Lower bounds from smaller clusters, for charges (−1, +4, −1, −1) of masses (10, 2, 2, 1) in a plane

Four point charges move in a continuous plane, with H = Σ pᵢ²/2mᵢ + Σᵢ<ⱼ qᵢqⱼ/rᵢⱼ and ħ = 1. Particles 1 to 4 have charges −1, +4, −1, −1 and masses 10, 2, 2, 1. E is the bottom of the spectrum, at zero total momentum. Labels such as 12 name groups of particles. Bound E by splitting H.

Bounds are rounded outwards (lower ones down, upper ones up). Gaps, and percentages of them, come from the printed numbers.

If H is split into pieces, E is at least the sum of their ground energies. An attraction −g/r with kinetic energy νk²/2, where the momentum k is conjugate to the separation, has the ground energy −2g²/ν. An isolated pair has ν = 1/mᵢ + 1/mⱼ:
attracting pairs | g | ν | energy alone
12 | 4 | 0.6 | −160/3
23 | 4 | 1 | −32
24 | 4 | 1.5 | −64/3

Drop the repulsions (13, 14, 34) and divide each particle's kinetic energy equally among its attractions. Rounded down, the pairs get ν₁₂ = 4/15; ν₂₃ = 2/3; ν₂₄ = 7/6, so E ≥ −2[16/(4/15) + 16/(2/3) + 16/(7/6)] ≥ −195.43. Better, particle 2 gives 0.9 to 12 and 0.1 to 23. Then ν₁₂ = ν₂₃ = 0.55; ν₂₄ = 1, and E ≥ −2[2 × 16/0.55 + 16/1] ≥ −148.37.

At zero total momentum p₁ can be eliminated, and any combination Σcₙpₙ with cⱼ − cᵢ = 1 (and c₁ = 0) is conjugate to the separation of i and j. A semidefinite program picks
k₁₂ = p₂ + 0.456p₃ + 0.412p₄, ν₁₂ = 0.54
k₂₃ = −0.232p₂ + 0.768p₃ + 0.007p₄, ν₂₃ = 0.826
k₂₄ = −0.107p₂ − 0.005p₃ + 0.893p₄, ν₂₄ = 1.264
To three decimals, Σνk² is 0.599p₂² + 0.6p₃² + 1.1p₄² + 0.199p₂·p₃ + 0.201p₂·p₄ + 0.2p₃·p₄, and twice the kinetic energy is 0.6p₂² + 0.6p₃² + 1.1p₄² + 0.2p₂·p₃ + 0.2p₂·p₄ + 0.2p₃·p₄. Unrounded, the latter minus the former is positive semidefinite. So E ≥ −2[16/0.54 + 16/0.826 + 16/1.264] ≥ −123.32.

A triple can also keep part of a repulsion. Each takes a positive part of the kinetic form, which fixes its three ν (rounded here, with their shares of the isolated values; the rest of each is spent in triples that lack that pair). Its energy is at least inf (hφ)/φ for its Hamiltonian h and any φ > 0 (Barta). Here log φ is a polynomial of 255 terms in compactified distances, and Bernstein expansions verify the infimum. With optimized shares:
123: potential −2.96/r₁₂ − 3/r₂₃ + 1/r₁₃, with ν₁₂ = 0.4420 (74%), ν₂₃ = 0.7461 (75%), ν₁₃ = 0.3930 (66%). Its pair 12 alone would have −39.65, and the triple is above −56.715.
124: potential −1.04/r₁₂ − 1.96/r₂₄ + 1/r₁₄, with ν₁₂ = 0.1500 (25%), ν₂₄ = 0.6502 (43%), ν₁₄ = 0.3937 (36%). Its pair 12 alone would have −14.42, and the triple is above −18.999.
234: potential −1/r₂₃ − 2.04/r₂₄ + 1/r₃₄, with ν₂₃ = 0.2264 (23%), ν₂₄ = 0.7224 (48%), ν₃₄ = 0.5899 (39%). Its pair 24 alone would have −11.52, and the triple is above −13.753.
So E ≥ −56.715 − 18.999 − 13.753 ≥ −89.47.

From above, 200 correlated Gaussians give E ≤ −87.76, in ball arithmetic. Relative to that energy:
pieces | E ≥ | gap | seconds
pairs, equal shares | −195.43 | 123% | –
pairs, tuned shares | −148.37 | 69% | –
pairs, mixed momenta | −123.32 | 41% | 0.03
triples | −89.47 | 1.9% | 67
Thus −89.47 ≤ E ≤ −87.76, from the row for triples. Triples close 95% of the gap that pairs leave.

The rest is uncertified. The triples' own trial energies add up to −88.99, so up to about 28% of their gap comes from bounding them, and the rest from the splitting. With the repulsions dropped, the best triples would give about −120. In the Gaussian state the repulsion is 12.5 (13), 7.42 (14) and 6.11 (34), or 73% of the pairs' gap of 35.56. Each triple's mean in that state exceeds its bound. The last column is the loss, relative to |E|, of the best splitting without that triple and its copies.
triple | mean | excess, over all copies | loss without it
123 | −56.162 | 0.553 | 18%
124 | −18.454 | 0.545 | 10%
234 | −13.150 | 0.603 | 7.4%

The relaxations' optimal ⟨1/r⟩, beside the Gaussian state's:
pairs | coupling | pairs' optimum | triples' optimum | Gaussians
12 | −4 | 29.6 | 27 | 27.0
13 | +1 | dropped | 12 | 12.5
14 | +1 | dropped | 7.3 | 7.42
23 | −4 | 19.4 | 15 | 15.2
24 | −4 | 12.7 | 8.6 | 8.27
34 | +1 | dropped | 5.7 | 6.11